Inner projections for two particles in a three-dimensional trap, with Rydberg-dressed repulsion

Two particles in ℝ³ have H = ½(p₁² + p₂² + r₁² + r₂²) + V in oscillator units, with V = 3000/(1 + r⁶) at distance r. E is the lowest level with relative angular momentum 3 (as for polarized fermions) and an unexcited centre of mass.

Bounds are rounded outwards (lower ones down, upper ones up). Gaps come from the printed numbers.

Write the state as f(r) times the free r³ exp(−r²/4). On f, H = 6 + K + V, and means ⟨…⟩ have the weight r⁸ exp(−r²/2). Here Krᵏ = k rᵏ − k(k + 7) rᵏ⁻², so Kr² = −18 + 2r² and Kr³ = −30r + 3r³. Its levels are 0, 2, 4, 6, … ⟨Krᵏ⟩ = 0 and ⟨r⟩ = μ = (128/35)√(2/π) ≈ 2.917978 give ⟨r²⟩ = 9, ⟨r³⟩ = 10μ, ⟨r⁴⟩ = 99, ⟨r⁵⟩ = 120μ, ⟨r⁶⟩ = 1287, ⟨r⁷⟩ = 1680μ, ⟨r⁸⟩ = 19305, ⟨r⁹⟩ = 26880μ, ⟨r¹⁰⟩ = 328185, ⟨r¹¹⟩ = 483840μ and ⟨r¹²⟩ = 6235515.

Schwarz's inequality gives V ≥ |g⟩⟨g|/⟨g²/V⟩ for any g. Choosing g = (K − ε)f makes this weaker repulsion solvable: it lifts as many of K's levels above ε as the quadratic form G = ⟨fg⟩ + ⟨g²/V⟩ has negative directions. Try f = 1, with Kf = 0 and 1/V = (1 + r⁶)/3000:
⟨(1 + r⁶)f²⟩ = ⟨1 + r⁶⟩ = 1 + 1287 = 1288.
So G = (161/375)ε² − ε, negative from 0 to 2.329. K's next level is 2, so this proves only E − 6 ≥ 2.

At ε = 2.248, two levels must be lifted:
f = 1 − 0.102r² + 0.00778r³
g ≈ −0.412 − 0.2334r + 0.025296r² + 0.00585056r³ (used unrounded)
⟨fg⟩ ≈ −0.2320
⟨g²/V⟩ ≈ 0.1506;
f = 1 + 0.228r² − 0.193r³
g = −6.352 + 5.79r − 0.056544r² − 0.145136r³
⟨fg⟩ ≈ −16.56296
⟨g²/V⟩ ≈ 16.56174.
G ≈ [[−0.0814, 0.000646], [0.000646, −0.00122]] is negative definite, so E − 6 ≥ 2.248. Bazley's projection on 1, 2, 4, 8 and 16 of K's eigenfunctions gives 2.000, 2.104, 2.269, 2.2865 and 2.287804.

Building f from the first n of 1, r², r³, …, with Rayleigh–Ritz in the same, encloses E − 6. Gaps are relative to V's shift of this level, about 2.29.
n | lower | upper | gap | time
2 | 2.10 | 3.20 | 48% | 10 ms
3 | 2.248 | 2.305 | 2.5% | 0.27 s
4 | 2.283 | 2.304 | 0.92% | 0.13 s
6 | 2.2858 | 2.2886 | 0.12% | 20 ms
8 | 2.28763 | 2.28804 | 0.018% | 30 ms
12 | 2.287813 | 2.287834 | 0.00092% | 70 ms
16 | 2.2878267 | 2.2878285 | 7.9×10⁻⁵% | 0.12 s
24 | 2.287828012 | 2.287828030 | 7.9×10⁻⁷% | 0.27 s
So 8.287828012 ≤ E ≤ 8.287828030.